Degenerate orbitals and ferromagnetism on a triangular prism

N electrons have the one-particle Hamiltonian T for each spin, and a repulsion U > 0 on every site. Find the lowest eigenvalue E₀ and all ground states for
  (a) T = (c₁†c₂ + c₁†c₃ + c₁†c₄ + c₂†c₃ + c₂†c₅ + c₃†c₆ + c₄†c₅ + c₄†c₆ + c₅†c₆ + h.c.); N = 2
  (b) T = (2c₁†c₂ + 2c₁†c₃ + c₁†c₄ + c₂†c₃ + 2c₂†c₅ + c₃†c₆ + 4c₄†c₅ + 2c₄†c₆ + 2c₅†c₆ + h.c.) + 3c₁†c₁ + 3c₄†c₄ + 6c₅†c₅; N = 2

(a) With b = c₁ + c₂ + c₃, c₄ + c₅ + c₆, c₁ + c₄, c₂ + c₅, c₃ + c₆, Σ b†b has T's hoppings and the diagonal (2, 2, 2, 2, 2, 2). So T = Σ b†b − 2Σ c†c, and as the squares and the repulsion are nonnegative, E₀ ≥ −2N = −4. Equality requires that no site is doubly occupied, and that all electrons are in orbitals that every b annihilates. These are spanned by
  φ₁ = (1, −1, 0, −1, 1, 0)
  φ₂ = (1, 0, −1, −1, 0, 1)
Filling each with spin up reaches the bound. Sites 5 and 6 belong to one orbital each, so in a ground state each orbital has just one electron. Where two orbitals overlap, avoiding double occupancy then makes their spins symmetric (Mielke and Tasaki). Some of the overlaps link φ₁ and φ₂ at site 1, so the ground states are one multiplet of spin 1, at E₀ = −4.

(b) With b = 2c₁ + c₂ + c₃, 2c₄ + 2c₅ + c₆, c₁ + c₄, c₂ + 2c₅, c₃ + c₆, Σ b†b has T's hoppings and the diagonal (5, 2, 2, 5, 8, 2). So T = Σ b†b − 2Σ c†c, and E₀ ≥ −2N = −4. The null orbitals are
  φ₁ = (1, −2, 0, −1, 1, 0)
  φ₂ = (1, 0, −2, −1, 0, 2)
Sites 5 and 6 belong to one orbital each. Some of the overlaps link φ₁ and φ₂ at site 1, so the ground states are one multiplet of spin 1, at E₀ = −4.